TM gap above band 3 of a hexagonal photonic crystal of round rods, with plane group p6

Light in the plane of an infinite crystal obeys −∇²E = (2πν)² εE, for the field perpendicular to the plane, where ν is 1 over the vacuum wavelength. The cell is spanned by two unit vectors 120° apart. With centres in fractional coordinates, ε = 12 in discs of radius 0.09 centred at (0.05, 43/60), (17/60, 1/3), (1/3, 0.05), (2/3, 0.95), (43/60, 2/3) and (0.95, 17/60); and ε = 1 elsewhere. Bound max ν₃(k) and min ν₄(k) over the Brillouin zone.

Bounds, including that on |k|, are rounded outwards (lower ones down, upper ones up). So are the percentages that bound gap/midgap, which come from the printed bounds on ν.

Wave vectors are listed in the reciprocal basis, so exp(2πi G·r) is periodic for integers G = (h, j), and |G|² = (4/3)[h² + hj + j²]. The discs fill f = 6×π×0.09²/(√3/2) ≈ 0.1763 of the cell. So ε has mean 2.939 and Fourier coefficients 11 × f F S, where F = 2J₁(x)/x at x = 2π|G| × radius, and S is the mean of exp(−2πi G·r) over the centres. These are the first few, with each entry calculated from unrounded values:

G | G² | x | F | S | coefficient
(1, 0) | 4/3 | 0.65 | 0.948 | 0.081 | 0.149
(1, 1) | 4 | 1.13 | 0.848 | −0.461 | −0.758
(2, 0) | 16/3 | 1.31 | 0.801 | −0.202 | −0.313
(1, 2) | 28/3 | 1.73 | 0.671 | −0.319 | −0.415
(2, 1) | 28/3 | 1.73 | 0.671 | 0.336 | 0.437
(3, 0) | 12 | 1.96 | 0.591 | 0.725 | 0.831
(2, 2) | 16 | 2.26 | 0.483 | −0.256 | −0.240

Write [g] for a function's matrix in the kept plane waves. Ritz's method, with [ε], gives upper bounds. By Cauchy–Schwarz, multiplication by a positive g is at least the operator that is [1/g]⁻¹ on those waves and 0 on the rest. Apply that to g = c − ε, with a constant c > 12. The omitted waves then decouple and see ε = c. So replacing [ε] by c − [1/g]⁻¹ gives lower bounds, so long as each omitted wave has |k + G|² ≥ cν².

Symmetry and time reversal leave 1/6 of the zone, a triangle with corners Γ = (0, 0), K′ = (2/3, −1/3) and K = (1/3, 1/3). There |k| ≤ 0.6667, so c = (least omitted |G| − 0.6667)²/0.67², rounded down, serves up to ν = 0.67. Where a coarse search puts the edges:

waves | next G² | c | ν₃ at Γ | ν₄ at Γ | time
13 | 16/3 | 6.01 | ≤ 0.565, no lower bound | ≤ 0.628, no lower bound | 2 ms
43 | 52/3 | 27.2 | [0.500, 0.534] | [0.541, 0.575] | 8 ms
121 | 48 | 87.3 | [0.5229, 0.5266] | [0.5642, 0.5679] | 34 ms
349 | 388/3 | 255 | [0.52545, 0.52613] | [0.56670, 0.56741] | 0.3 s

With 349 waves, the symmetry points and corners have:

k | vacuum ν² | ν₃ | ν₄
Γ | 0, 4/3 (×6) | [0.525, 0.527] | [0.566, 0.568]
M = (1/2, 0) | 1/3 (×2), 1 (×2) | [0.483, 0.484] | [0.566, 0.568]
K′ | 4/9 (×3), 16/9 (×3) | [0.375, 0.377] | [0.624, 0.625]

The quadratic form is convex in k. So on a triangle, the top Ritz value in the centre's three lowest states is greatest at a corner, and bounds ν₃ from above. Five triangles give ν₃ ≤ 0.5548:

corners | its ν there
Γ, (1/3, −1/6), (1/6, 1/6) | 0.5548, 0.5065, 0.5065
(1/6, 1/6), (1/3, −1/6), (1/3, 1/12) | 0.4897, 0.5237, 0.4820
(1/6, 1/6), (1/3, 1/12), K | 0.4737, 0.4836, 0.3841
(1/3, −1/6), (1/2, 0), K | 0.5448, 0.4896, 0.4409
(1/3, −1/6), K′, (1/2, 0) | 0.4766, 0.3871, 0.5103

For ν₄, take the lower-bound form, replace it by its tangent in k at the centre, and add a large penalty, of rank three, on its own three lowest states there. The least eigenvalue is then at most ν₄², and concave in k, so it's least at a corner. Five triangles give ν₄ ≥ 0.5352, as the worst cell keeps the better bound that the same test gave on a larger cell, from which it was cut:

corners | its ν there | bound kept from a larger cell
Γ, (1/3, −1/6), (1/6, 1/6) | 0.5502, 0.5602, 0.5602 | –
(1/6, 1/6), (1/3, −1/6), K | 0.5851, 0.5081, 0.6044 | 0.5352 on Γ, (1/3, −1/6), K
(1/3, −1/6), (1/2, 0), (1/3, 1/12) | 0.5716, 0.5611, 0.5584 | –
(1/3, −1/6), K′, (1/2, 0) | 0.5810, 0.6171, 0.5436 | –
(1/3, 1/12), (1/2, 0), K | 0.5731, 0.5491, 0.6152 | –

Now bisect the worst cell repeatedly, each half keeping its parent's bound if that is better.

triangles | max ν₃ ≤ | min ν₄ ≥ | gap/midgap ≥ | time
1 + 1 | 0.5943 | 0.5254 | not proved | 0.1 s
5 + 5 | 0.5548 | 0.5352 | not proved | 0.7 s
20 + 20 | 0.5262 | 0.5584 | 5.9% | 2.8 s
80 + 80 | 0.5262 | 0.5664 | 7.3% | 9.2 s
80 + 240 | 0.5262 | 0.5667 | 7.4% | 23 s

So 0.5262 < ν < 0.5667 has no TM mode. Conversely ν₃ ≥ 0.52545 at Γ and ν₄ ≤ 0.56741 there too, which encloses both edges and limits the ratio to 7.7%. Before rounding, the cutoff's uncertainty in those two levels makes up nearly all of the enclosures' combined width. Those two Ritz states hold 89% and 88% of their electric energy where ε = 12.

TE modes fill this gap: band 2 runs from below 0.498 at M = (1/2, 0) to above 0.669 at Γ.

With 151 waves and other sizes:

radius | max ν₃ | min ν₄
0.075 | [0.583, 0.590] | [0.624, 0.632]
0.085 | [0.540, 0.546] | [0.581, 0.588]
0.095 | [0.504, 0.510] | [0.544, 0.551]
0.105 | [0.474, 0.479] | [0.513, 0.519]